A four-state model of the occupation of 5π in CuCN, bounded by hand

CuCN is linear, in the order Cu–C–N along z. It has Cu–C = 1.84 Å and C–N = 1.17 Å. Take the Coulomb Hamiltonian Ĥ of 8 electrons (34 more are frozen) in 8 orbitals: 10σ² 11σ² 4π⁴ of Hartree–Fock (RHF) in def2-TZVP, and the span of their 4 most occupied MP2 natural virtuals. A is the occupation of 5π, the number of electrons in that shell.

Keep only the RHF determinant Φ and the normalized parts 4π² → 5π² of ĤΦ, 11σ 4π → 5π 13σ of ĤΦ and 10σ 4π → 5π 13σ of ĤΦ. In that order, rounding defines a finite model. With rows separated by semicolons, the energy above Φ's, in 0.01 Eh, is
H = [0, 31, 18, 17; 31, 133, 22, 20; 18, 22, 210, −5; 17, 20, −5, 217],
and A = 0.1B, with
B = [0, 0, 0, 0; 0, 20, 0, 0; 0, 0, 10, 0; 0, 0, 0, 10].
Enclose ⟨B⟩ in the lowest eigenvector ψ of H, whose eigenvalue is E₀. Bounds are rounded outwards.

The bounds on s² and 2sΔ, and the second proof's energy U, are rounded up before they are used. Widths and the percentage come from the printed numbers.

Without its first row and column, H has Gershgorin discs that start at 133 − 22 − 20 = 91, 210 − 22 − 5 = 183 and 217 − 20 − 5 = 192. By interlacing, its second eigenvalue is at least β = 91. The discs of B give 0 ≤ B ≤ 20. A trial vector with mean energy U and variance σ² is within an angle of ψ whose sine s obeys s² ≤ σ²/(σ² + (β − U)²). If B has mean b and variance Δ² in it, splitting ψ along and across it gives b − 2sΔ − s²(b − 0) ≤ ⟨B⟩ ≤ b + 2sΔ + s²(20 − b).

Φ itself has U = b = 0, σ² = 31² + 18² + 17² = 1574 and Δ² = 0. So s² ≤ 1574/(1574 + 91²) ≈ 0.160, 2sΔ ≤ 0, and ⟨B⟩ lies in [0.0, 3.2].

First-order perturbation theory gives (1, −31/133, −18/210, −17/217), and 20 times that rounds to v = (20, −5, −2, −2). Then v·v = 433, Hv = (−225, −129, −160, −184) and Bv = (0, −100, −20, −20), so U = −3167/433 ≈ −7.3141, σ² = 126722/433 − U² ≈ 239.16, b = 580/433 ≈ 1.339 and Δ² = 10800/433 − b² ≈ 23.15. So s² ≤ 239.16/(239.16 + 98.314²) ≈ 0.0242, 2sΔ ≤ 1.50, and ⟨B⟩ lies in [−0.2, 3.3].

Correcting each entry but the first by its residual over H_ii − U gives (20, −5 + 165.6/140.3, −2 + 174.6/217.3, −2 + 198.6/224.3), and 5 times that rounds to v = (100, −19, −6, −6). Then v·v = 10433, Hv = (−799, 321, 152, 48) and Bv = (0, −380, −60, −60), so U = −87199/10433 ≈ −8.35800, σ² = 766850/10433 − U² ≈ 3.6462, b = 7940/10433 ≈ 0.761 and Δ² = 151600/10433 − b² ≈ 13.95. So s² ≤ 3.6462/(3.6462 + 99.358²) ≈ 0.000370, 2sΔ ≤ 0.144, and ⟨B⟩ lies in [0.61, 0.92].

A second proof needs no gap. If H + λB − L is positive, its mean in ψ gives λ⟨B⟩ ≥ L − E₀ ≥ L − U, with U = −8.357 from the last v. Each L is just under the lowest eigenvalue of H + λB, found numerically, at the best of 12 round λ of each sign. For λ = 0.5 and L = −7.981 that matrix is [7.981, 31, 18, 17; 31, 150.981, 22, 20; 18, 22, 222.981, −5; 17, 20, −5, 229.981]. Eliminating from the last row up, exactly but shown rounded, leaves [6.7244, 29.5216, 18.3696; 29.5216, 149.2417, 22.4348; 18.3696, 22.4348, 222.8723], then [5.2103, 27.6725; 27.6725, 146.9834], and finally 5.2103 − 27.6725²/146.9834 ≈ 0.0004. All pivots are positive, so ⟨B⟩ ≥ (−7.981 + 8.357)/0.5 = 0.752.

For λ = −0.5 and L = −8.828 that matrix is [8.828, 31, 18, 17; 31, 131.828, 22, 20; 18, 22, 213.828, −5; 17, 20, −5, 220.828]. Eliminating from the last row up, exactly but shown rounded, leaves [7.5193, 29.4603, 18.3849; 29.4603, 130.0166, 22.4528; 18.3849, 22.4528, 213.7148], then [5.9377, 27.5288; 27.5288, 127.6577], and finally 5.9377 − 27.5288²/127.6577 ≈ 0.001. All pivots are positive, so ⟨B⟩ ≤ (−8.828 + 8.357)/(−0.5) = 0.942.

The second proof's interval is 1.6 times narrower than the first proof's best. Together they put ⟨B⟩ in [0.752, 0.92], and this model's ⟨A⟩ in [0.0752, 0.092]. Diagonalization (uncertified) gives E₀ = −8.379, a second eigenvalue of 125.9 against β = 91, and ⟨B⟩ = 0.843, of whose size the width is 20%. With all ¹A₁ states of these orbitals, ⟨A⟩ would be 0.11; the bounds cover neither the truncation nor the rounding.